Which of these steps are valid? Checking proposed lower bounds for the ³P energy of Ge²⁴⁺

In Ge²⁴⁺, N = 8 electrons move around a fixed nucleus of charge Z = 32. In atomic units their nonrelativistic Hamiltonian is H = Σ h_i + Σ 1/r_ij, with h = −½∇² − Z/r and the second sum over the 28 pairs. We bound E, the lowest energy with total spin S = 1, orbital angular momentum L = 1 and even parity, in the continuum and not just in a basis set. H conserves those and the z components of S and L, so we fix them all. States and levels of H always mean those of this sector. Working is shown rounded, but the final bounds have been verified in interval arithmetic from the exact integrals. Bounds on E are rounded outwards, and other bounds may be too. Some working uses unrounded values, so its last digits may not match, and a number printed as zero may only be small.

Shells and pairs
The levels of h are −Z²/2n², which is −512 for the K shell (1s) and −128 for the L shell (2s and 2p). Call everything orthogonal to them external, or X. There h ≥ −Z²/18 = −56.9. The lowest occupation of the shells is K²L⁶, with a one-electron energy of −(7/4)Z² = −1792. Its only ³P term comes from the configuration 1s² 2s² 2p⁴. Call it Φ. Here are the hydrogenic pair states, with the mean number of pairs that Φ has in each.
pair | number | ⟨r₁₂⟩ | ⟨1/r₁₂⟩
1s² ¹S | 1 | 0.06836 | 20.00
1s2s ¹S | 1 | 0.1928 | 7.418
1s2s ³S | 3 | 0.1957 | 6.014
1s2p ¹P° | 2 | 0.1596 | 8.316
1s2p ³P° | 6 | 0.1682 | 7.223
2s² ¹S | 1 | 0.2645 | 4.812
2s2p ¹P° | 2 | 0.2102 | 6.125
2s2p ³P° | 6 | 0.2783 | 4.250
2p² ¹S | 1/3 | 0.2135 | 6.938
2p² ³P | 4 | 0.2256 | 5.250
2p² ¹D | 5/3 | 0.2208 | 5.925
The pairs 2s² ¹S and 2p² ¹S have the same symmetry. The element between them is 0.05899 for r₁₂.

The upper bound
Summed over the pairs, the repulsion is 20.00 + 7.418 + 3·6.014 + 2·8.316 + 6·7.223 + 4.812 + 2·6.125 + 6·4.250 + (1/3)·6.938 + 4·5.250 + (5/3)·5.925 = 181.2, so the hydrogenic state has the energy −1610.8. With Z − q in place of Z in its orbitals, it has −(7/4)(Z² − q²) + 5.662(Z − q). That is least at q = 1.62, and gives E ≤ −1615.3. Hydrogenic orbitals with the separate charges 31.6 for 1s, 30.1 for 2s and 28.7 for 2p, made orthogonal in order of n, give E ≤ −1617.9.

A valid lower bound to start from
Bazley's inequality says that 1/r₁₂ ≥ Π(Π r₁₂ Π)⁻¹Π for any projector Π on pair states. For each pair we may choose Π according to where the other electrons are, since that commutes with everything that acts on the pair. Take Π to project on the KK, KL or LL pair states, whichever makes the number of K electrons 2. The resulting Hamiltonian conserves the occupation of the shells. With two K electrons, each pair within the K and L shells keeps a repulsion of 1/⟨r₁₂⟩. The exception is 2s² ¹S with 2p² ¹S, whose 2 × 2 matrix has to be inverted. That gives them 4.029 and 4.991, with −1.113 between them. All other pairs keep nothing.

Φ keeps a repulsion of 14.63 + 5.186 + 3·5.111 + 2·6.264 + 6·5.946 + 4.029 + 2·4.757 + 6·3.593 + (1/3)·4.991 + 4·4.433 + (5/3)·4.530 = 145.4, which gives an energy of −1646.6. Each other occupation that occurs in the sector has a floor under its energy.
occupation | one-electron energy ≥ | lowest term | repulsion kept | floor
K²L⁵X | −1720.9 | 1s² 2s² 2p³ ⁴S° | 111.9 | −1609.0
K²L⁴X² | −1649.8 | 1s² 2s² 2p² with 1s² 2p⁴ ³P | 83.2 | −1566.6
Of the remaining occupations that symmetry doesn't rule out, K²L³X³ has the lowest floor, −1519.8.
So −1646.7 ≤ E ≤ −1617.9. Here, as exercises, are some proposals for other steps that a proof might take. We set them knowing the answers, and any of them may be wrong on purpose. An operator inequality has to hold in every state, so one test function can refute it, but only an argument can confirm it.

Proposal 1
Raise the floor under external p electrons. Count the p orbitals χ with radial part r² exp(−5.9r) along with the K and L shells. Then every p orbital orthogonal to all of these has ⟨h⟩ ≥ −42.
Check: Made orthogonal to 2p, χ has the weight 0.685 in 3p, at −56.9, and 0.313 in 4p, at −32.0. The combination of those two that is orthogonal to χ has ⟨h⟩ = −(0.313·56.9 + 0.685·32.0)/0.998 = −39.8. In the other direction, an orbital orthogonal to χ has a weight of at most 1 − 0.685 in 3p, and the rest is at −32.0 or above. So ⟨h⟩ ≥ −39.9 is valid, and so is the step.

Proposal 2
Carry our bound over to the same term of Co¹⁹⁺ by scaling, which gives −1646.7·(27/32)² = −1172.4.
Check: With lengths in units of 1/Z, H/Z² is a fixed one-electron operator plus 1/Z times the repulsion. So E/Z² can only fall as Z rises, and a lower bound on it carries over to smaller charges only. A trial state for Co¹⁹⁺, with the charges 26.6 for 1s, 25.1 for 2s and 23.7 for 2p, made orthogonal in order of n, has the energy −1130.1. So the step is valid, and leaves a window of 42.3.

Proposal 3
Replace the repulsion by a simpler function, with 1/r₁₂ ≥ 15 exp(−5.7r₁₂).
Check: The function exp(5.7r)/r is least at r = 1/5.7, where it is 5.7e = 15.5. That has to be at least 15, so the step is valid. Summed over the pairs of Φ, the right side has the mean 15·9.76 = 146, against the 145 that Bazley's inequality keeps.

Proposal 4
Use a mean field. Let σ be 1/3 of the spherically averaged density of Φ, and U its potential. Since Coulomb energies are positive, Σ 1/r_ij ≥ Σ U(r_i) − ½∫σU.
Check: The whole density has the classical energy J = 227. So in Φ the right side has the mean (2·1/3 − 1/9)J = 126, and the left side 181. That looks fine. But put one electron at the nucleus, where U = 37.3, and the others far away and far apart. The left side tends to 0, and the right side to 37.3 − 25.2 = 12.2. So the step is false. The positive quantity includes each electron's energy with itself, which is infinite for a point. Onsager's repair spreads each electron over a sphere of radius a, averages U over it, and subtracts N/2a.

Proposal 5
Bound the repulsion from above by the kinetic energy, so as to control a term of the wrong sign. For singlet pairs such as 2s2p ¹P°, use 1/r₁₂ ≤ 0.05(−½∇₁² − ½∇₂²) + 7.5.
Check: In that state the two sides are 6.12 and 20.3. The pair's kinetic energy is that of its centre of mass, which can be as small as we like, plus −∇² in the relative position. A singlet's relative motion has even angular momentum, at least l = 0. So we need the lowest such level of the hydrogenic operator −0.05∇² − 1/r, which is −1/(4·0.05) = −5.00, to be at least −7.5. The step is valid.

Proposal 6
Use the screened 2p orbitals of charge 28.7, with projector p, in place of the hydrogenic ones. For l = 1, bound the one-electron operator by h ≥ −130.67p − 82(1 − p).
Check: In the screened orbital itself ⟨h⟩ = −126.64, so no harm shows there. But h couples it to other orbitals. Its squared overlap with the true 2p is [4·28.7·32/60.7²]⁵ = 0.9853. In the true orbital the left side is −128.00, and the right side is −130.67·0.9853 − 82·0.0147 = −129.95. To find a valid coefficient, note that h + 82 has one negative level with l = 1, and that the next level of h is −56.89. So the mean of its inverse in the screened orbital is at most G = −0.9853/46.00 + 0.0147/25.11 = −0.02083. Since that is negative, h + 82 ≥ p/G. Any coefficient of p up to −82 + 1/G = −130.00 is therefore valid, and so is the step.

Proposal 7
Sharpen Bazley's inequality for the KL and LL pairs of Φ, by letting a pair that leaves its shells attract with strength κ = 7. Those pairs now lose Δ = 30.4 of their repulsion, and the parts of ψ/r₁₂ that leave their shells have a total squared norm of σ² = 452. The Schur complement cuts the loss to 1/(1/Δ + κ/σ²) = 20.7. Since −1609.0 − κ is still high enough, E ≥ −1636.9.
Check: The inequality for each pair is right. But a state pays κ once for every pair whose removal leaves the same shells as removing one of those pairs from K²L⁶. The lowest floor after paying is that of K²L⁵X, which has seven such pairs, and falls to −1609.0 − 7·7 = −1658.0. So the step is unproved, and that floor is all that it gives.

Proposal 8
Use Onsager's inequality, Σ 1/r_ij ≥ Σ (w∗σ)(r_i) − ½∫σ(w∗σ) − Nw(0)/2 for any charge σ, with w(r) = 1/(r + 0.046).
Check: This w is at most 1/r. The argument also needs the w-energy of the electrons minus σ to be nonnegative, so the Fourier transform of w must be nonnegative. This w is the integral over t > 0 of exp(−0.046t) exp(−tr), and exp(−tr) has the transform 8πt/(k² + t²)². So the step is valid. Its last term costs 8·21.7/2 = 87.0, where the whole repulsion of Φ is 181.